Ternary alloy on the rectangular lattice: how to share the energy among clusters

The infinite rectangular lattice consists of the integer points (x, y), with metric R² = x² + 2y². Each site holds an atom X, Y or Z. An X or Y has the energy −μ, and a pair of them has V, labelled by its symmetry class and species. Z has no energy.

class | R² | example | pairs per site
1 | 1 | (0,0) to (1,0) | 1
2 | 2 | (0,0) to (0,1) | 1

Bound the ground-state energy per site, E₀, for (V₁_XX, V₁_YY, V₁_XY, V₂_XX, V₂_YY, V₂_XY, μ_X, μ_Y) = (3, −1, 1, −1, 2, 2, 1, 1), (4, −4, 4, −1, 3, −1, 5, 2) and (5, 2, −2, 3, 1, 2, 4, 1).

With θ and P the fractions of sites and of ordered pairs that hold those species, the energy per site is E = V₁_XX P₁_XX + V₁_YY P₁_YY + 2V₁_XY P₁_XY + V₂_XX P₂_XX + V₂_YY P₂_YY + 2V₂_XY P₂_XY − μ_X θ_X − μ_Y θ_Y. If a cluster's energy ε averages to E over its symmetry images, then E₀ ≥ min ε. Equal shares divide each coefficient by the number of such terms in the cluster. Optimized shares, from a linear program, move weight between terms that are congruent under the lattice's symmetries. Consistent marginals also allow differences of congruent products that are not in H, which average to zero too. Every bound is checked exactly on all states. The clusters need not be nested, and a site's letter also stands for its value.

sites | cluster | terms in θ_X, θ_Y, P₁_XX, P₁_YY, P₁_XY, P₂_XX, P₂_YY, P₂_XY | states up to symmetry
4 | a (0,0), b (1,0), c (0,1), d (1,1) | 4, 4, 2, 2, 4, 2, 2, 4 | 27
5 | a (0,−1), b (−1,0), c (0,0), d (1,0), e (0,1) | 5, 5, 2, 2, 4, 2, 2, 4 | 108
6 | a (0,0), b (1,0), c (2,0), d (0,1), e (1,1), f (2,1) | 6, 6, 4, 4, 8, 3, 3, 6 | 216

The 4-site cluster can be checked by hand. The table below lists its states up to symmetry, with their sums of the terms in θ_X, θ_Y, P₁_XX, P₁_YY, P₁_XY, P₂_XX, P₂_YY, P₂_XY, and their energies.
For (3, −1, 1, −1, 2, 2, 1, 1), equal shares for (θ_X, θ_Y, P₁_XX, P₁_YY, P₁_XY, P₂_XX, P₂_YY, P₂_XY) are (−1/4, −1/4, 3/2, −1/2, 1/2, −1/2, 1, 1), which gives ε₁ ≥ −1.
For (4, −4, 4, −1, 3, −1, 5, 2), equal shares are (−5/4, −1/2, 2, −2, 2, −1/2, 3/2, −1/2), which gives ε₂ ≥ −19/4.
For (5, 2, −2, 3, 1, 2, 4, 1), equal shares are (−1, −1/4, 5/2, 1, −1, 3/2, 1/2, 1), which gives ε₃ ≥ −5/2.

abcd | sums of its terms | 4ε₁ | 4ε₂ | 4ε₃
ZZZZ | 0, 0, 0, 0, 0, 0, 0, 0 | 0 | 0 | 0
ZZZX | 1, 0, 0, 0, 0, 0, 0, 0 | −1 | −5 | −4
ZZZY | 0, 1, 0, 0, 0, 0, 0, 0 | −1 | −2 | −1
ZZXX | 2, 0, 1, 0, 0, 0, 0, 0 | 4 | −2 | 2
ZZXY | 1, 1, 0, 0, 1, 0, 0, 0 | 0 | 1 | −9
ZZYY | 0, 2, 0, 1, 0, 0, 0, 0 | −4 | −12 | 2
ZXZX | 2, 0, 0, 0, 0, 1, 0, 0 | −4 | −12 | −2
ZXZY | 1, 1, 0, 0, 0, 0, 0, 1 | 2 | −9 | −1
ZXXZ | 2, 0, 0, 0, 0, 0, 0, 0 | −2 | −10 | −8
ZXXX | 3, 0, 1, 0, 0, 1, 0, 0 | 1 | −9 | 4
ZXXY | 2, 1, 0, 0, 1, 0, 0, 1 | 3 | −6 | −9
ZXYZ | 1, 1, 0, 0, 0, 0, 0, 0 | −2 | −7 | −5
ZXYX | 2, 1, 0, 0, 1, 1, 0, 0 | −3 | −6 | −7
ZXYY | 1, 2, 0, 1, 0, 0, 0, 1 | −1 | −19 | 2
ZYZY | 0, 2, 0, 0, 0, 0, 1, 0 | 2 | 2 | 0
ZYXX | 2, 1, 1, 0, 0, 0, 0, 1 | 7 | −6 | 5
ZYXY | 1, 2, 0, 0, 1, 0, 1, 0 | 3 | 5 | −8
ZYYZ | 0, 2, 0, 0, 0, 0, 0, 0 | −2 | −4 | −2
ZYYX | 1, 2, 0, 0, 1, 0, 0, 1 | 3 | −3 | −6
ZYYY | 0, 3, 0, 1, 0, 0, 1, 0 | −1 | −8 | 3
XXXX | 4, 0, 2, 0, 0, 2, 0, 0 | 4 | −8 | 16
XXXY | 3, 1, 1, 0, 1, 1, 0, 1 | 6 | −5 | 3
XXYY | 2, 2, 1, 1, 0, 0, 0, 2 | 8 | −18 | 12
XYXY | 2, 2, 0, 0, 2, 1, 1, 0 | 2 | 6 | −10
XYYX | 2, 2, 0, 0, 2, 0, 0, 2 | 8 | −2 | −10
XYYY | 1, 3, 0, 1, 1, 0, 1, 1 | 4 | −7 | −1
YYYY | 0, 4, 0, 2, 0, 0, 2, 0 | 0 | −12 | 8

For (3, −1, 1, −1, 2, 2, 1, 1), take species Y where y ≡ 0 mod 2; otherwise species Z (2-site cell). Its moments (θ_X, θ_Y, P₁_XX, P₁_YY, P₁_XY, P₂_XX, P₂_YY, P₂_XY) are (0, 1/2, 0, 1/2, 0, 0, 0, 0), so E₀ ≤ −1. The table gives a lowest state of each cluster under equal shares, and its lower bounds. Gaps, in brackets, are relative to the ordering energy (a uniformly random configuration’s energy minus this one’s), 1/3 + 1 = 4/3. An entry “same” repeats the bound to its left.

sites | lowest state | equal | optimized | marginals
4 | ZZYY | −1 | same | same
5 | ZYYYZ | −8/5 (45%) | −4/3 (25%) | −1
6 | XZXXZX | −4/3 (25%) | −1 | same

So E₀ = −1. On 5 sites equal shares pick ZYYYZ, which, averaged over the cluster's symmetries, gives ⟨bʸ⟩ = 1 but ⟨aʸ⟩ = 0 (aˣ is 1 if a holds X, and otherwise 0), although these are congruent. On 5 sites optimized shares still allow ZYYYZ (1/3), XZXZX (1/3) and YXZXY (1/3), which give ⟨aˣbʸ⟩ = 0 but ⟨aʸbˣ⟩ = 1/3.

For (4, −4, 4, −1, 3, −1, 5, 2), take species X where 2x + y ≡ 0 mod 4; species Z for 2; otherwise species Y (4-site cell). Its moments are (1/4, 1/2, 0, 1/2, 0, 0, 0, 1/4), so E₀ ≤ −19/4. Gaps, in brackets, are relative to the ordering energy, −13/9 + 19/4 = 119/36. Consistent marginals gain nothing over optimized shares on these clusters.

sites | lowest state | equal | optimized
4 | ZXYY | −19/4 | same
5 | XYYYX | −41/5 (104%) | −19/4
6 | XZXYYY | −16/3 (18%) | −19/4

So E₀ = −19/4. On 5 sites equal shares pick XYYYX, which gives ⟨cˣ⟩ = 0 but ⟨aˣ⟩ = 1.

For (5, 2, −2, 3, 1, 2, 4, 1), take species Y where x + y ≡ 0 mod 2; otherwise species X (2-site cell). Its moments are (1/2, 1/2, 0, 0, 1/2, 0, 0, 1/2), so E₀ ≤ −5/2. Gaps, in brackets, are relative to the ordering energy, −4/9 + 5/2 = 37/18.

sites | lowest state | equal | optimized | marginals
4 | XYXY | −5/2 | same | same
5 | ZXYXZ | −19/5 (63%) | −8/3 (8.1%) | −5/2
6 | XYXXYX | −8/3 (8.1%) | −5/2 | same

So E₀ = −5/2. On 5 sites equal shares pick ZXYXZ, which gives ⟨bˣ⟩ = 1 but ⟨aˣ⟩ = 0.

The linear programs for the two largest clusters took 0.05 s on 5 sites and 0.08 s on 6 sites.